Glauber dynamics of the Ising ferromagnet on the honeycomb lattice

Every site of the honeycomb lattice (each site has 3 neighbours) has a spin + or −. A configuration's weight has a factor 3/2 per bond with equal spins. At rate 1 each site is redrawn given the rest. Bound the generator's least nonzero decay rate Δ, for all large periodic systems whose sides are multiples of 6 cells.

All bounds and ranges are rounded outwards (lower limits down, upper ones up). The percentage width comes from the printed bounds.

Dobrushin's bound. A one-site difference between two coupled copies heals at rate 1. It spreads to a neighbour no faster than its influence, the total variation by which it changes that neighbour's law. So Δ ≥ 1 − Σ influence. Throughout, outside neighbours are treated as independent, even if shared or adjacent, which only adds cases. A site's law, as one neighbour (the partner) changes, with one row for each value of its odds:
other neighbours | odds +:− without the partner | P(+) if the partner is +, − | influence
++ | 9:4 | 27/35, 3/5 | 6/35
+− | 1:1 | 3/5, 2/5 | 1/5
−− | 4:9 | 2/5, 8/35 | 6/35
Here 1 − (3·1/5) gives Δ ≥ 2/5.

Pairs. Minus the generator is a sum H of projectors hₓ = 1 − (conditional average over site x), which commute unless adjacent, so H² ≥ H + Σ{h,h′} over bonds. Also {h,h′} ≥ −c(h + h′), with c the two sites' maximal correlation given the rest. The largest distinct values:
their odds without each other | joint weights | c²
1:1, 1:1 | [[3,2], [2,3]] | 5²/(5·5·5·5) = 1/25
So the largest c equals the largest influence, and this gains nothing on Dobrushin.

The coefficient of h may depend on the other sites, which h leaves alone. An exact check shows {h,h′} + ah + a′h′ ≥ 0 with these a, listed by the site's odds without its partner, for partner +, −:
9:4 → 0.19, 0.17; 1:1 → 0.21, 0.21; 4:9 → 0.17, 0.19
Over its bonds, a site's a add up to 3·0.19 = 0.57 amid +++; 0.17 + 2·0.21 = 0.59 amid ++−; 2·0.21 + 0.17 = 0.59 amid +−−; 3·0.19 = 0.57 amid −−−. The largest possible sum is 0.59, so Δ ≥ 0.41.

Clusters. A semidefinite program shares the products in H² among the bonds and the connected sets of k sites, so that each set's Σb{h,h′} + Σah is ≥ 0 for every boundary. Then Δ ≥ 1 − Σa, summed over the sets that contain a site.
k | shapes | boundary cases | Δ ≥ (each a constant) | Δ ≥ (each a depends on the neighbours) | unknowns in the latter | seconds
2 | 1 | 6 | 0.399 | 0.435 | 6 | 0.01
3 | 1 | 18 | 0.422 | 0.4408 | 20 | 0.02
4 | 2 | 37 | 0.4372 | 0.4418 | 36 | 0.2
5 | 2 | 84 | 0.4395 | 0.4428 | 65 | 3
Without the positive products of non-neighbours, k = 5 gives 0.4409.

Upper bound. Δ ≤ ⟨H²⟩/⟨H⟩ for any test function. Take Σεₓuₓ, with u = 1, −1 on +, − and ε of one sign. With dₓ = hₓuₓ, the ratio is 1 + 2Σ_bonds Re(ε*ε′)⟨dd′⟩/Σ_sites |ε|²⟨d²⟩. Each average lies between its extremes over all boundary conditions of a surrounding patch:
patch | ⟨d²⟩ | ⟨dd′⟩ | Δ ≤
6 sites (0.01 s) | 0.87 to 0.899 | −0.169 to −0.159 | 0.470
10 sites (0.01 s) | 0.883 to 0.891 | −0.167 to −0.162 | 0.455
14 sites (0.02 s) | 0.886 to 0.889 | −0.1649 to −0.1639 | 0.4470
20 sites (0.3 s) | 0.8879 to 0.8885 | −0.1646 to −0.1642 | 0.4456
Per cell, the last is 1 + (−6·0.1642)/(2·0.8885). So 0.4428 ≤ Δ ≤ 0.4456, a width of 0.63% of the upper bound.